A particle in a floor plan of eleven rectangles

· · A · ·
· B C D ·
· E F · ·
G H I J K

The columns are 2, 2, 4, 3 and 1 wide, and the rows, from the top, 4, 1, 2 and 2 high. Bound the lowest eigenvalue λ of the continuum −∇² in the lettered region, with ψ = 0 on its walls. Then bound the probabilities of some well-occupied rectangles.

Bounds, including those on probabilities, are rounded outwards (lower ones down, upper ones up). Gaps and the probabilities' ranges come from the printed bounds.

Enlarging the region lowers λ, so the enclosing 12×9 box gives λ ≥ π²(1/144 + 1/81) ≥ 0.1903. Rounding it into a disc of the same area 61 also lowers it (Faber–Krahn), so λ ≥ 2.4048²π/61 ≥ 0.2978. Along a wall-to-wall chord of length ℓ, the kinetic energy is at least π²/ℓ² per unit probability. Summed over the axis-parallel chords through a point, 1/ℓ² is 1/144 + 1/81 = 25/1296 in I; 1/81 + 1/81 = 2/81 in C; 1/81 + 1/36 = 13/324 in F; 1/144 + 1/25 = 169/3600 in H; 1/81 + 1/25 = 106/2025 in B; 1/36 + 1/25 = 61/900 in E; and no less in A, D, G, J and K. So λ ≥ 25π²/1296 ≥ 0.1903.

The inscribed 6×5 rectangle BCEFHI gives λ ≤ 61π²/900 ≤ 0.6690. A better trial state mixes the normalized ground states of two rectangles, each extended by zero: u₁ on BCEFHI (6×5, level 0.6690) and u₂ on ACFI (4×9, level 0.7387). Where they overlap, (∫uᵢuⱼ, ∫∇uᵢ·∇uⱼ) is (0.547, 0.217) for u₁u₂. These are rounded to the safe side, and ψ = 10u₁ + 7u₂ has ∫ψ² ≥ 225.58 and ∫|∇ψ|² ≤ 133.4763, so λ ≤ 0.5918.

Hersch's method gives each shared edge its own number p, and adds p∫ψ² over that edge to the energy on one side and −p∫ψ² on the other, which changes nothing in total. Each rectangle then separates into intervals with these Robin coefficients at their ends (∞ at walls), and λ is at least the lowest rectangle's level. The table gives each interval's two coefficients and its ground state, with rounded constants and coordinates measured within the rectangle, and adds up the exact levels, each rounded down.

rectangle | x ends: ground state | y ends: ground state | level ≥
A | (∞, ∞): sin(πx/4) | (−0.39, ∞): sinh(0.343(4−y)) | 0.616 − 0.118 = 0.498
B | (∞, −0.88): sinh(0.815x) | (−0.57, ∞): sin(1.09(1−y)) | −0.665 + 1.184 = 0.519
C | (0.88, 3.06): sin(0.590(4−x) + 0.19) | (−0.16, 0.39): cos(0.394y + 0.39) | 0.348 + 0.155 = 0.503
D | (−3.06, ∞): sinh(3.06(3−x)) | (∞, ∞): sin(πy) | −9.364 + 9.869 = 0.505
E | (∞, −0.38): sin(0.414x) | (0.22, 0.57): cos(0.574y − 0.37) | 0.171 + 0.329 = 0.500
F | (0.38, ∞): sin(0.545(4−x)) | (0.28, 0.16): cos(0.450y − 0.56) | 0.296 + 0.202 = 0.498
G | (∞, −1.41): sinh(1.40x) | (∞, ∞): sin(πy/2) | −1.959 + 2.467 = 0.508
H | (1.41, −0.25): sin(0.355x + 0.25) | (∞, −0.22): sin(0.613y) | 0.126 + 0.375 = 0.501
I | (0.25, 1.4): sin(0.444(4−x) + 0.31) | (∞, −0.28): sin(0.550y) | 0.197 + 0.302 = 0.499
J | (−1.4, 1.58): sinh(1.40(3−x) + 1.4) | (∞, ∞): sin(πy/2) | −1.960 + 2.467 = 0.507
K | (−1.58, ∞): sinh(1.40(1−x)) | (∞, ∞): sin(πy/2) | −1.956 + 2.467 = 0.511

Hence λ ≥ 0.498, set by A and F. Subdividing tightens this. Each row below uses the optimal p on its grid for the lower bound, and Rayleigh–Ritz with piecewise biquadratic functions for the upper one. Graded parts grow as 1:3:5:… from both ends.

parts per side | numbers p | functions | lower | upper | gap/upper | time
1 | 12 | 25 | 0.500 | 0.541 | 7.6% | 5 ms
2 equal | 68 | 137 | 0.509 | 0.534 | 4.7% | 10 ms
4 equal | 312 | 625 | 0.518 | 0.531 | 2.4% | 20 ms
8 equal | 1328 | 2657 | 0.5237 | 0.5292 | 1.0% | 0.1 s
8 graded | 1328 | 2657 | 0.5261 | 0.5287 | 0.49% | 0.1 s
16 graded | 5472 | 10945 | 0.52777 | 0.52850 | 0.14% | 0.5 s

The certificate's 0.498 closes 87% of the gap between Faber–Krahn's 0.2978 and the upper bound 0.52850.

Add a potential ±v where the ground state has probability P. As a trial state it gives λ(±v) ≤ λ ± vP, so with λ ≤ 0.52850, Hersch's lower bounds on λ(+v) and λ(−v) confine P.

place | v | λ(+v) ≥ | λ(−v) ≥ | proved range of P | best trial state
F | 0.1 | 0.57089 | 0.48087 | 42.3% to 47.7% | 45.1%
C | 0.1 | 0.54231 | 0.51092 | 13.8% to 17.6% | 15.6%
I | 0.1 | 0.54085 | 0.51185 | 12.3% to 16.7% | 14.5%
A | 0.1 | 0.53787 | 0.51307 | 9.3% to 15.5% | 12.1%